A Schur complement for hard-core bosons on a triangle with a tail

The bonds ⟨ij⟩ are 1–2, 1–3, 2–3, 3–4. N bosons, at most one to a site, have H = Σ [V nᵢnⱼ − t(bᵢ†bⱼ + bⱼ†bᵢ)]. Enclose the lowest eigenvalue E₀ for
  (a) N = 2; t = 1 on 1–2 and 2 elsewhere; V = 4 on 1–2 and 2 elsewhere
  (b) N = 2; t = 3; V = 4
  (c) N = 2; t = 1 on 1–2 and 2 elsewhere; V = 8 on 3–4 and 4 elsewhere
  (d) N = 2; t = 1; V = 6

Bounds, including intermediate ones, are rounded outwards (lower ones down, upper ones up). Percentages come from the rounded numbers as printed.

(a) No off-diagonal element is positive, so by Perron–Frobenius some ground state is nonnegative and has every symmetry. Up to the site permutation (1 2), the amplitudes (with their weights) are ψ₁ on 1100 (1), ψ₂ on 1010 (2), ψ₃ on 1001 (2), ψ₄ on 0011 (1). The weight w counts the configurations that share an amplitude. H is symmetric for the squared norm Σ wψ², and ⟨H⟩ = Σ wψ(Hψ)/Σ wψ². On the amplitudes, H acts as
  (Hψ)₁ = 4ψ₁ − 4ψ₂
  (Hψ)₂ = −2ψ₁ + ψ₂ − 2ψ₃
  (Hψ)₃ = −2ψ₂ − ψ₃ − 2ψ₄
  (Hψ)₄ = −4ψ₃ + 2ψ₄

Single out ψ₃, which has the lowest diagonal entry. Call its index a, and write Hₐₖ for the coefficient of ψₖ in (Hψ)ₐ. The block Q of the other amplitudes has no positive off-diagonal element. So for any positive vector u, it exceeds the diagonal matrix of the ratios dₖ = (Qu)ₖ/uₖ by a sum of squares. Eliminating those amplitudes then proves H ≥ E, if E is below every dₖ and Σₖ HₐₖHₖₐ/(dₖ − E) ≤ Hₐₐ − E. With u = (1, …, 1) the ratios are 0, −1, 2, and E = −3.81 passes:
  4/(−1 + 3.81) + 8/(2 + 3.81) ≤ 2.8005 ≤ −1 + 3.81 = 2.81.

With u = (4, 7, 9) the ratios are −3, −1/7, 2, and E = −3.6 passes:
  4/(−1/7 + 3.6) + 8/(2 + 3.6) ≤ 2.5856 ≤ −1 + 3.6 = 2.6.

For an upper bound, ψ = (2, 4, 7, 5) has Hψ = (−8, −14, −25, −18) and ⟨H⟩ = (−16 − 112 − 350 − 90)/(4 + 32 + 98 + 25) = −568/159 ≤ −3.5723. Second-order perturbation theory, Hₐₐ − Σₖ HₐₖHₖₐ/(Hₖₖ − Hₐₐ), gives −1 − 2 − 8/3 ≈ −5.667, provably too low.

Hence −3.6 ≤ E₀ ≤ −3.5723, a gap of 0.78% of the trial energy's depth below the best unsymmetrized configuration (at 0). Numerically (uncertified) E₀ ≈ −3.5730, so the lower bound has 97% of the slack.

(b) Now
  (Hψ)₁ = 4ψ₁ − 6ψ₂
  (Hψ)₂ = −3ψ₁ + ψ₂ − 3ψ₃
  (Hψ)₃ = −3ψ₂ − 3ψ₃ − 3ψ₄
  (Hψ)₄ = −6ψ₃ + 4ψ₄

Single out ψ₃. With u = (1, …, 1) the ratios are −2, −2, 4, and E = −6.64 passes:
  9/(−2 + 6.64) + 18/(4 + 6.64) ≤ 3.6314 ≤ −3 + 6.64 = 3.64.

With u = (3, 4, 4) the ratios are −4, −5/4, 4, and E = −6.46 passes:
  9/(−5/4 + 6.46) + 18/(4 + 6.46) ≤ 3.4483 ≤ −3 + 6.46 = 3.46.

For an upper bound, ψ = (3, 5, 9, 5) has Hψ = (−18, −31, −57, −34) and ⟨H⟩ = (−54 − 310 − 1026 − 170)/(9 + 50 + 162 + 25) = −260/41 ≤ −6.3414. Second-order perturbation theory gives −3 − 9/4 − 18/7 ≈ −7.821, provably too low.

Hence −6.46 ≤ E₀ ≤ −6.3414, a gap of 1.9% of the trial energy's depth below the best unsymmetrized configuration (at 0). Numerically E₀ ≈ −6.3454, so the lower bound has 97% of the slack.

(c) Now
  (Hψ)₁ = 4ψ₁ − 4ψ₂
  (Hψ)₂ = −2ψ₁ + 3ψ₂ − 2ψ₃
  (Hψ)₃ = −2ψ₂ − ψ₃ − 2ψ₄
  (Hψ)₄ = −4ψ₃ + 8ψ₄

Single out ψ₃. With u = (1, …, 1) the ratios are 0, 1, 8, and E = −2.8 passes:
  4/(1 + 2.8) + 8/(8 + 2.8) ≤ 1.7934 ≤ −1 + 2.8 = 1.8.

With u = (3, 4, 3) the ratios are −4/3, 3/2, 8, and E = −2.71 passes:
  4/(3/2 + 2.71) + 8/(8 + 2.71) ≤ 1.6971 ≤ −1 + 2.71 = 1.71.

For an upper bound, ψ = (3, 5, 11, 4) has Hψ = (−8, −13, −29, −12) and ⟨H⟩ = (−24 − 130 − 638 − 48)/(9 + 50 + 242 + 16) = −840/317 ≤ −2.6498. Second-order perturbation theory gives −1 − 1 − 8/9 ≈ −2.889, provably too low.

Hence −2.71 ≤ E₀ ≤ −2.6498, a gap of 2.3% of the trial energy's depth below the best unsymmetrized configuration (at 0). Numerically E₀ ≈ −2.6505, so the lower bound has 99% of the slack.

(d) Now
  (Hψ)₁ = 6ψ₁ − 2ψ₂
  (Hψ)₂ = −ψ₁ + 5ψ₂ − ψ₃
  (Hψ)₃ = −ψ₂ − ψ₃ − ψ₄
  (Hψ)₄ = −2ψ₃ + 6ψ₄

Single out ψ₃. With u = (1, …, 1) the ratios are 4, 4, 6, and E = −1.46 passes:
  1/(4 + 1.46) + 2/(6 + 1.46) ≤ 0.4513 ≤ −1 + 1.46 = 0.46.

With u = (1, 2, 3) the ratios are 2, 9/2, 6, and E = −1.44 passes:
  1/(9/2 + 1.44) + 2/(6 + 1.44) ≤ 0.4372 ≤ −1 + 1.44 = 0.44.

For an upper bound, ψ = (1, 3, 18, 5) has Hψ = (0, −4, −26, −6) and ⟨H⟩ = (−24 − 936 − 30)/(1 + 18 + 648 + 25) = −495/346 ≤ −1.4306. Second-order perturbation theory gives −1 − 1/6 − 2/7 ≈ −1.452, provably too low.

Hence −1.44 ≤ E₀ ≤ −1.4306, a gap of 0.66% of the trial energy's depth below the best unsymmetrized configuration (at 0). Numerically E₀ ≈ −1.43141, so the lower bound has 91% of the slack.